Masses 1, 1, 1 and 4 with charges 1, 1, 3 and 3 in a 2D trap, at coupling 0.2

In the 2D continuum (ħ = 1), with no exchange symmetry imposed,
H = p₁²/2 + p₂²/2 + p₃²/2 + p₄²/8 + r₁²/2 + r₂²/2 + 3r₃²/2 + 3r₄²/2 + 0.2/r₁₂ + 0.6/r₁₃ + 0.6/r₁₄ + 0.6/r₂₃ + 0.6/r₂₄ + 1.8/r₃₄.
Bound the lowest energy E.

Final and intermediate bounds are rounded outwards (lower ones down, upper ones up), with their coefficients rounded in the safe direction. Gaps come from the printed bounds.

1. No repulsion. Dropping the positive repulsion leaves independent oscillators, so E ≥ (1 + 1 + √3 + √3/2) ≥ 4.598.

2. Tangents. By convexity in r², g/r ≥ 3g/(2d) − gr²/(2d³):
d = 1.7: 0.2/r₁₂ ≥ 0.1764 − 0.041r₁₂²/2
d = 1.5: 0.6/r₁₃ ≥ 0.6 − 0.178r₁₃²/2
d = 1.4: 0.6/r₁₄ ≥ 0.6428 − 0.219r₁₄²/2
d = 1.5: 0.6/r₂₃ ≥ 0.6 − 0.178r₂₃²/2
d = 1.4: 0.6/r₂₄ ≥ 0.6428 − 0.219r₂₄²/2
d = 1.3: 1.8/r₃₄ ≥ 2.0769 − 0.820r₃₄²/2
The potential is then at least 4.7389 + Σ Kᵢⱼrᵢ·rⱼ/2, with K = [0.562, 0.041, 0.178, 0.219; 0.041, 0.562, 0.178, 0.219; 0.178, 0.178, 1.824, 0.82; 0.219, 0.219, 0.82, 1.742].

3. A sum of squares. For symmetric B and the mass matrix M, Σ ‖(∇ⱼ + (Br)ⱼ)ψ‖²/(2mⱼ) ≥ 0 says that the kinetic energy plus r·BM⁻¹Br/2 is at least Σ Bᵢᵢ/mᵢ. B = [0.73, 0.02, 0.08, 0.14; 0.02, 0.73, 0.08, 0.14; 0.08, 0.08, 1.32, 0.41; 0.14, 0.14, 0.41, 2.46] leaves
K − BM⁻¹B = [0.0174, 0.0005, −0.00195, −0.0049; 0.0005, 0.0174, −0.00195, −0.0049; −0.00195, −0.00195, 0.026775, 0.00425; −0.0049, −0.0049, 0.00425, 0.0218],
which is diagonally dominant, hence nonnegative. Dropping it, E ≥ 4.7389 + (0.73 + 0.73 + 1.32 + 2.46/4) ≥ 8.133.

4. A Gaussian trial state. In exp(−r·Cr/20), ⟨pᵢ²⟩ = Cᵢᵢ/10, and each Cartesian component has the covariance 5C⁻¹. A component of rᵢⱼ has the variance σ² = 5(C⁻¹ᵢᵢ + C⁻¹ⱼⱼ − 2C⁻¹ᵢⱼ), and ⟨1/rᵢⱼ⟩ = √(π/2)/σ. Take C = [6, 0, 1, 2; 0, 6, 1, 2; 1, 1, 12, 6; 2, 2, 6, 20], whose leading minors are 6, 36, 420, 6816, with C⁻¹ = [1180, 44, −48, −108; 44, 1180, −48, −108; −48, −48, 672, −192; −108, −108, −192, 420]/6816.
Kinetic energy: 0.05(6 + 6 + 12 + 20/4) = 1.45
Trap: 5(1180 + 1180 + 3·672 + 3·420)/6816 ≤ 4.1344
Repulsion: √(681.6π)·(0.2/√2272 + 0.6/√1948 + 0.6/√1816 + 0.6/√1948 + 0.6/√1816 + 1.8/√1476) ≤ 4.9235
So E ≤ 1.45 + 4.1344 + 4.9235 ≤ 10.508.

Result: 8.133 ≤ E ≤ 10.508. The gap is 40.2% of the trial energy's rise above step 1, 5.91.

Second case. With no exchange symmetry imposed,
H = p₁²/2 + p₂²/2 + p₃²/2 + p₄²/8 + r₁²/2 + r₂²/2 + 3r₃²/2 + 3r₄²/2 + 0.5/r₁₂ + 1.5/r₁₃ + 1.5/r₁₄ + 1.5/r₂₃ + 1.5/r₂₄ + 4.5/r₃₄.

1. No repulsion. Dropping the positive repulsion leaves independent oscillators, so E ≥ (1 + 1 + √3 + √3/2) ≥ 4.59.

2. Tangents. By convexity in r², g/r ≥ 3g/(2d) − gr²/(2d³):
d = 2: 0.5/r₁₂ ≥ 0.375 − 0.063r₁₂²/2
d = 1.8: 1.5/r₁₃ ≥ 1.25 − 0.258r₁₃²/2
d = 1.7: 1.5/r₁₄ ≥ 1.323 − 0.306r₁₄²/2
d = 2: 1.5/r₂₃ ≥ 1.125 − 0.188r₂₃²/2
d = 1.7: 1.5/r₂₄ ≥ 1.323 − 0.306r₂₄²/2
d = 1.6: 4.5/r₃₄ ≥ 4.218 − 1.099r₃₄²/2
The potential is then at least 9.614 + Σ Kᵢⱼrᵢ·rⱼ/2, with K = [0.373, 0.063, 0.258, 0.306; 0.063, 0.443, 0.188, 0.306; 0.258, 0.188, 1.455, 1.099; 0.306, 0.306, 1.099, 1.289].

3. A sum of squares. B = [0.58, 0.03, 0.13, 0.21; 0.03, 0.64, 0.08, 0.23; 0.13, 0.08, 1.14, 0.67; 0.21, 0.23, 0.67, 1.71] leaves
K − BM⁻¹B = [0.007775, 0.003925, −0.003175, 0.000425; 0.003925, 0.012875, 0.003175, 0.000575; −0.003175, 0.003175, 0.019875, 0.003075; 0.000425, 0.000575, 0.003075, 0.012075],
which is diagonally dominant, hence nonnegative. Dropping it, E ≥ 9.614 + (0.58 + 0.64 + 1.14 + 1.71/4) ≥ 12.40.

4. A Gaussian trial state. Take C = [5, 0, 2, 2; 0, 5, 2, 2; 2, 2, 10, 7; 2, 2, 7, 15], whose leading minors are 5, 25, 210, 2085, with C⁻¹ = [461, 44, −80, −30; 44, 461, −80, −30; −80, −80, 335, −135; −30, −30, −135, 210]/2085.
Kinetic energy: 0.05(5 + 5 + 10 + 15/4) ≤ 1.188
Trap: 5(461 + 461 + 3·335 + 3·210)/2085 ≤ 6.132
Repulsion: √(208.5π)·(0.5/√834 + 1.5/√956 + 1.5/√731 + 1.5/√956 + 1.5/√731 + 4.5/√815) ≤ 9.801
So E ≤ 1.188 + 6.132 + 9.801 ≤ 17.13.

Result: 12.40 ≤ E ≤ 17.13. The gap is 37.7% of the trial energy's rise above step 1, 12.54.